Which solvable potential comes closest to an algebraic well?

In the continuum in three dimensions, H = −∇² + V(r) (ħ = 1, mass ½), with V(r) = −100/(1 + r²)^(3/2). With n radial nodes, bound the levels (n = 0, ℓ = 0), (n = 0, ℓ = 1), (n = 1, ℓ = 0) and (n = 2, ℓ = 0) by pointwise comparison with solvable potentials. Errors, in brackets, are relative to the binding energy.

Bounds are rounded outwards (lower ones down, upper ones up). Errors and the gap come from the printed numbers.

Let U be V plus the centrifugal term. If U − W ≥ c everywhere, min–max puts each level above c plus W's level, and U − W ≤ c puts it below. Each c is proved in interval arithmetic, for rounded parameters. Only some of the forms tried are listed. On each side the last is the best, leaving aside any that barely improves on a simpler one. Errors are measured from the middle of the node count's interval.

For n = 0, ℓ = 0, U = −100/(1 + r²)^(3/2), and a validated node count gives −67.705 < E < −67.704.
- The Coulomb form, W = s(s − 1)/r² − b/r, has the level −b²/(2n + 2s)². With s = 1 and b = 6.6: W = −6.6/r and U − W ≥ −65.88, tightest at r ≈ 0.30. Adding −(6.6/2)² ≈ −10.89 gives E ≥ −76.8 (13%).
- The Pöschl–Teller form, W = α²s(s − 1)/sinh²(αr) − α²b(b + 1) sech²(αr), has the level −α²(b − s − 2n)² if b > s + 2n. With α = 1.3, s = 0.99 and b = 6.64: W = −0.016731/sinh²(1.3r) − 85.733024 sech²(1.3r) and U − W ≥ −13.876, tightest at r ≈ 0.24. Adding −(1.3·5.65)² ≈ −53.949 gives E ≥ −67.83 (0.19%).
- From below, the search found no gain from moving s away from 1 in the Coulomb form.
- The oscillator form, W = s(s − 1)/r² + b²r², has the level b(4n + 2s + 1). With s = 1 and b = 10.3: W = 106.09r² and U − W ≤ −97, tightest at r ≈ 0.39. Adding 10.3·3 ≈ 30.90 gives E ≤ −66.1 (2.4%).
- Pöschl–Teller, with α = 1.2, s = 1 and b = 7.84: W = −99.800064 sech²(1.2r) and U − W ≤ 0.035, tightest at r ≈ 0.29 and ∞. Adding −(1.2·6.84)² ≈ −67.371 gives E ≤ −67.33 (0.55%).
- From above, the search found no gain from moving s away from 1 in the oscillator form.
The gap is 0.74%. This is how far the two best curves lie from U:
r | 0.096 | 0.2 | 0.35 | 0.54 | 0.75
probability inside r | 2% | 15% | 50% | 85% | 98%
Pöschl–Teller, below | 0.723 | 0.020 | 0.041 | 0.066 | 0.082
Pöschl–Teller, above | 0.181 | 0.056 | 0.044 | 0.822 | 2.641

For n = 0, ℓ = 1, U = −100/(1 + r²)^(3/2) + 2/r², and a validated node count gives −49.2063 < E < −49.2062.
- Coulomb, with s = 2 and b = 17.7: W = 2/r² − 17.7/r and U − W ≥ −36.51, tightest at r ≈ 0.46. Adding −(17.7/4)² ≈ −19.58 gives E ≥ −56.1 (14%).
- Pöschl–Teller, with α = 1.3, s = 1.99 and b = 6.61: W = 3.329469/sinh²(1.3r) − 85.010549 sech²(1.3r) and U − W ≥ −13.1931, tightest at r ≈ 0.36 and 0.60. Adding −(1.3·4.62)² ≈ −36.0720 gives E ≥ −49.266 (0.12%).
- Oscillator, with s = 2 and b = 9.04: W = 2/r² + 81.7216r² and U − W ≤ −91.93, tightest at r ≈ 0.52. Adding 9.04·5 ≈ 45.20 gives E ≤ −46.7 (5.1%).
- Pöschl–Teller, with α = 1.1, s = 2 and b = 8.71: W = 2.42/sinh²(1.1r) − 102.334661 sech²(1.1r) and U − W ≤ 5.92, tightest at r ≈ 0.53. Adding −(1.1·6.71)² ≈ −54.479 gives E ≤ −48.55 (1.3%).

For n = 1, ℓ = 0, U = −100/(1 + r²)^(3/2), and a validated node count gives −36.066 < E < −36.065.
- Coulomb, with s = 1 and b = 17.8: W = −17.8/r and U − W ≥ −36.29, tightest at r ≈ 0.46. Adding −(17.8/4)² ≈ −19.80 gives E ≥ −56.1 (56%).
- Pöschl–Teller, with α = 1.3, s = 1 and b = 6.68: W = −86.701056 sech²(1.3r) and U − W ≥ −13.386, tightest at r ≈ 0.76. Adding −(1.3·3.68)² ≈ −22.887 gives E ≥ −36.28 (0.59%).
- Oscillator, with s = 1 and b = 7.63: W = 58.2169r² and U − W ≤ −83.46, tightest at r ≈ 0.68. Adding 7.63·7 ≈ 53.41 gives E ≤ −30.0 (17%).
- Pöschl–Teller, with α = 1.1, s = 1 and b = 8.36: W = −94.682016 sech²(1.1r) and U − W ≤ 0.09, tightest at r ≈ 0.68 and ∞. Adding −(1.1·5.36)² ≈ −34.76 gives E ≤ −34.6 (4.1%).

For n = 2, ℓ = 0, U = −100/(1 + r²)^(3/2), and a validated node count gives −16.341 < E < −16.340.
- Pöschl–Teller, with α = 1.2, s = 0.99 and b = 7.48: W = −0.014256/sinh²(1.2r) − 91.339776 sech²(1.2r) and U − W ≥ −7.872, tightest at r ≈ 0.16 and 1.3. Adding −(1.2·2.49)² ≈ −8.9281 gives E ≥ −16.81 (2.9%).
- Kratzer, with s = 3.41 and b = 59.4: W = 8.2181/r² − 59.4/r and U − W ≤ 19.07, tightest at r ≈ 0.32 and 1.7. Adding −(59.4/10.82)² ≈ −30.14 gives E ≤ −11.0 (33%).
- Pöschl–Teller, with α = 1, s = 1 and b = 8.69: W = −84.2061 sech²(r) and U − W ≤ 0.03, tightest at r ≈ 0.97 and ∞. Adding −(1·3.69)² ≈ −13.62 gives E ≤ −13.5 (17%).

By these comparisons, the step from (n = 0, ℓ = 1) up to (n = 1, ℓ = 0) is between 12.2 and 14.7, which proves their order.